Five particles on a line with contact forces, of masses 1, 1, 1, 1 and ∞

In the 1D continuum (ħ = 1), five particles with masses 1, 1, 1, 1 and ∞ have
H = p₁²/2 + p₂²/2 + p₃²/2 + p₄²/2 − 2δ(x₁₄) − 3δ(x₁₅) − 2δ(x₂₄) − 3δ(x₂₅) − 2δ(x₃₄) − 3δ(x₃₅) − δ(x₄₅).
E is the bottom of the spectrum, with particle 5 fixed, with no exchange symmetry imposed. Here xᵢⱼ = xᵢ − xⱼ.

Final and intermediate bounds are rounded outwards (lower ones down, upper ones up). Percentage gaps come from the printed bounds.

1. Pairs. If the momentum k is conjugate to a separation x, the lowest level of ak² − gδ(x) is −g²/(4a). A sum of such terms is at least the sum of their minima, and repulsions can be dropped. If each particle splits its kinetic energy equally among its attractive pairs, they get a = 3/8, 1/4, 3/8, 1/4, 3/8, 1/4, 1/8, and E ≥ −(3·4/(3/8) + 3·9/(1/4) + 1/(1/8))/4 = −37.

2. Local energy. The kinks of ψ = exp(−(|x₁₄| + 3|x₁₅| + |x₂₄| + 3|x₂₅| + |x₃₄| + 3|x₃₅| + |x₄₅|)) cancel every δ. With the particles in a given order, ψ decays along each gap at a rate that sums the coefficients across it. Let Q = Σ (change of rate at a particle)²/(its mass). With rates in units of 1, Hψ/ψ = −(1/2)Q. Up to symmetry the orders are
12345: rates 4, 8, 12, 10; Q = 4² + 4² + 4² + 2² = 52
12354: rates 4, 8, 12, 4; Q = 4² + 4² + 4² + 4² = 64
12435: rates 4, 8, 8, 10; Q = 4² + 4² + 2² = 36
12453: rates 4, 8, 8, 4; Q = 4² + 4² + 4² = 48
12534: rates 4, 8, 6, 4; Q = 4² + 4² + 2² + 4² = 52
12543: rates 4, 8, 6, 4; Q = 4² + 4² + 2² + 4² = 52
14235: rates 4, 6, 8, 10; Q = 4² + 2² + 2² + 2² = 28
14253: rates 4, 6, 8, 4; Q = 4² + 2² + 2² + 4² = 40
15234: rates 4, 8, 6, 4; Q = 4² + 2² + 2² + 4² = 40
41235: rates 4, 6, 8, 10; Q = 4² + 2² + 2² + 2² = 28
By Barta's inequality the worst order, 12354, gives E ≥ −(1/2)·64 = −32.

3. The same ψ as a trial state. An order's weight is its relative multiplicity (1 unless marked) over the product of its rates:
Σ weights = 1/3840 + 1/1536 + 1/2560 + 1/1024 + 1/768 + 1/768 + 1/1920 + 1/768 + 1/768 + 1/1920 = 131/15360 ≤ 0.0085287,
Σ weights·Q = 52/3840 + 64/1536 + 36/2560 + 48/1024 + 52/768 + 52/768 + 28/1920 + 40/768 + 40/768 + 28/1920 = 739/1920 ≥ 0.38489,
so E ≤ −(1/2)·0.38489/0.0085287 ≤ −22.56.

Result: −32 ≤ E ≤ −22.56. Relative to the trial state's total binding, 22.56, the gaps are 64.0% (equal shares) and 41.8% (local energy). Orders equivalent to 12354 hold 7.6% of ψ², and those equivalent to 12534, with the joint largest weight, hold 15.3%.

The same argument bounds each pair of fragments. Their largest Q add up to one of these values, each shown for one split:
2345 and 1: 4² + 4² + 3² = 41
1235 and 4: 3² + 3² + 3² = 27
1234 and 5: 1² + 1² + 1² + 3² = 12
345 and 12: 4² + 2² = 20
234 and 15: 1² + 1² + 2² + 3² = 15
123 and 45: 1² = 1
So the break-up threshold is at least −(1/2)·41 = −20.5, and the cluster is bound by at least 2.06.

Second case. Five particles with masses 1, 1, 1, 1 and ∞ have
H = p₁²/2 + p₂²/2 + p₃²/2 + p₄²/2 − 2δ(x₁₂) − 2δ(x₁₃) − δ(x₁₄) − 4δ(x₁₅) − 2δ(x₂₃) − δ(x₂₄) − 4δ(x₂₅) − δ(x₃₄) − 4δ(x₃₅) − 6δ(x₄₅).

1. Pairs. If each particle splits its kinetic energy equally among its pairs, they get a = 1/4, 1/4, 1/4, 1/8, 1/4, 1/4, 1/8, 1/4, 1/8, 1/8, and E ≥ −(3·4/(1/4) + 3/(1/4) + 3·16/(1/8) + 36/(1/8))/4 = −183.

2. Local energy. The kinks of ψ = exp(−(1/2)(2|x₁₂| + 2|x₁₃| + |x₁₄| + 8|x₁₅| + 2|x₂₃| + |x₂₄| + 8|x₂₅| + |x₃₄| + 8|x₃₅| + 12|x₄₅|)) cancel every δ. With rates in units of 1/2, Hψ/ψ = −(1/8)Q. Up to symmetry the orders are
12345: rates 13, 22, 27, 36; Q = 13² + 9² + 5² + 9² = 356
12354: rates 13, 22, 27, 15; Q = 13² + 9² + 5² + 15² = 500
12435: rates 13, 22, 33, 36; Q = 13² + 9² + 11² + 3² = 380
12453: rates 13, 22, 33, 13; Q = 13² + 9² + 11² + 13² = 540
12534: rates 13, 22, 26, 15; Q = 13² + 9² + 11² + 15² = 596
12543: rates 13, 22, 26, 13; Q = 13² + 9² + 13² + 13² = 588
14235: rates 13, 26, 33, 36; Q = 13² + 13² + 7² + 3² = 396
14253: rates 13, 26, 33, 13; Q = 13² + 13² + 7² + 13² = 556
15234: rates 13, 33, 26, 15; Q = 13² + 7² + 11² + 15² = 564
41235: rates 15, 26, 33, 36; Q = 15² + 11² + 7² + 3² = 404
By Barta's inequality the worst order, 12534, gives E ≥ −(1/8)·596 = −74.5.

3. The same ψ as a trial state.
Σ weights = 1/277992 + 1/115830 + 1/339768 + 1/122694 + 1/111540 + 1/96668 + 1/401544 + 1/145002 + 1/167310 + 1/463320 ≤ 0.000060157,
Σ weights·Q = 356/277992 + 500/115830 + 380/339768 + 540/122694 + 596/111540 + 588/96668 + 396/401544 + 556/145002 + 564/167310 + 404/463320 ≥ 0.031606,
so E ≤ −(1/8)·0.031606/0.000060157 ≤ −65.67.

Result: −74.5 ≤ E ≤ −65.67. Relative to the trial state's total binding, 65.67, the gaps are 179% (equal shares) and 13.4% (local energy). Orders equivalent to 12534 hold 14.9% of ψ², and those equivalent to 12543, with the largest weight, hold 17.2%.

The same argument bounds each pair of fragments. Their largest Q add up to one of these values, each shown for one split:
2345 and 1: 11² + 9² + 14² = 398
1235 and 4: 12² + 8² + 12² = 352
1234 and 5: 5² + 1² + 1² + 5² = 52
345 and 12: 9² + 13² + 2² + 2² = 258
235 and 14: 10² + 10² + 1² + 1² = 202
234 and 15: 3² + 3² + 8² = 82
123 and 45: 4² + 4² + 12² = 176
So the break-up threshold is at least −(1/8)·398 = −49.75, and the cluster is bound by at least 15.92.

Third case. Five particles with masses 1, 1, 1, 1 and ∞ have
H = p₁²/2 + p₂²/2 + p₃²/2 + p₄²/2 − 3δ(x₁₂) − 3δ(x₁₃) − 3δ(x₁₄) − 4δ(x₁₅) − 3δ(x₂₃) − 3δ(x₂₄) − 4δ(x₂₅) − 3δ(x₃₄) − 4δ(x₃₅) − 2δ(x₄₅).

1. Pairs. If each particle splits its kinetic energy equally among its pairs, they get a = 1/4, 1/4, 1/4, 1/8, 1/4, 1/4, 1/8, 1/4, 1/8, 1/8, and E ≥ −(6·9/(1/4) + 3·16/(1/8) + 4/(1/8))/4 = −158.

2. Local energy. The kinks of ψ = exp(−(1/2)(3|x₁₂| + 3|x₁₃| + 3|x₁₄| + 8|x₁₅| + 3|x₂₃| + 3|x₂₄| + 8|x₂₅| + 3|x₃₄| + 8|x₃₅| + 4|x₄₅|)) cancel every δ. With rates in units of 1/2, Hψ/ψ = −(1/8)Q. Up to symmetry the orders are
12345: rates 17, 28, 33, 28; Q = 17² + 11² + 5² + 5² = 460
12354: rates 17, 28, 33, 13; Q = 17² + 11² + 5² + 13² = 604
12435: rates 17, 28, 29, 28; Q = 17² + 11² + 1² + 1² = 412
12453: rates 17, 28, 29, 17; Q = 17² + 11² + 1² + 17² = 700
12534: rates 17, 28, 24, 13; Q = 17² + 11² + 11² + 13² = 700
12543: rates 17, 28, 24, 17; Q = 17² + 11² + 7² + 17² = 748
14235: rates 17, 24, 29, 28; Q = 17² + 7² + 5² + 1² = 364
14253: rates 17, 24, 29, 17; Q = 17² + 7² + 5² + 17² = 652
15234: rates 17, 29, 24, 13; Q = 17² + 5² + 11² + 13² = 604
41235: rates 13, 24, 29, 28; Q = 13² + 11² + 5² + 1² = 316
By Barta's inequality the worst order, 12543, gives E ≥ −(1/8)·748 = −93.5.

3. The same ψ as a trial state.
Σ weights = 1/439824 + 1/204204 + 1/386512 + 1/234668 + 1/148512 + 1/194208 + 1/331296 + 1/201144 + 1/153816 + 1/253344 ≤ 0.000044341,
Σ weights·Q = 460/439824 + 604/204204 + 412/386512 + 700/234668 + 700/148512 + 748/194208 + 364/331296 + 652/201144 + 604/153816 + 316/253344 ≥ 0.026131,
so E ≤ −(1/8)·0.026131/0.000044341 ≤ −73.66.

Result: −93.5 ≤ E ≤ −73.66. Relative to the trial state's total binding, 73.66, the gaps are 114% (equal shares) and 26.9% (local energy). Orders equivalent to 12543 hold 11.6% of ψ², and those equivalent to 12534, with the largest weight, hold 15.2%.

The same argument bounds each pair of fragments. Their largest Q add up to one of these values, each shown for one split:
2345 and 1: 14² + 4² + 14² = 408
1235 and 4: 14² + 8² + 14² = 456
1234 and 5: 9² + 3² + 3² + 9² = 180
345 and 12: 11² + 7² + 3² + 3² = 188
235 and 14: 11² + 11² + 3² + 3² = 260
234 and 15: 6² + 6² + 8² = 136
123 and 45: 6² + 6² + 4² = 88
So the break-up threshold is at least −(1/8)·456 = −57, and the cluster is bound by at least 16.66.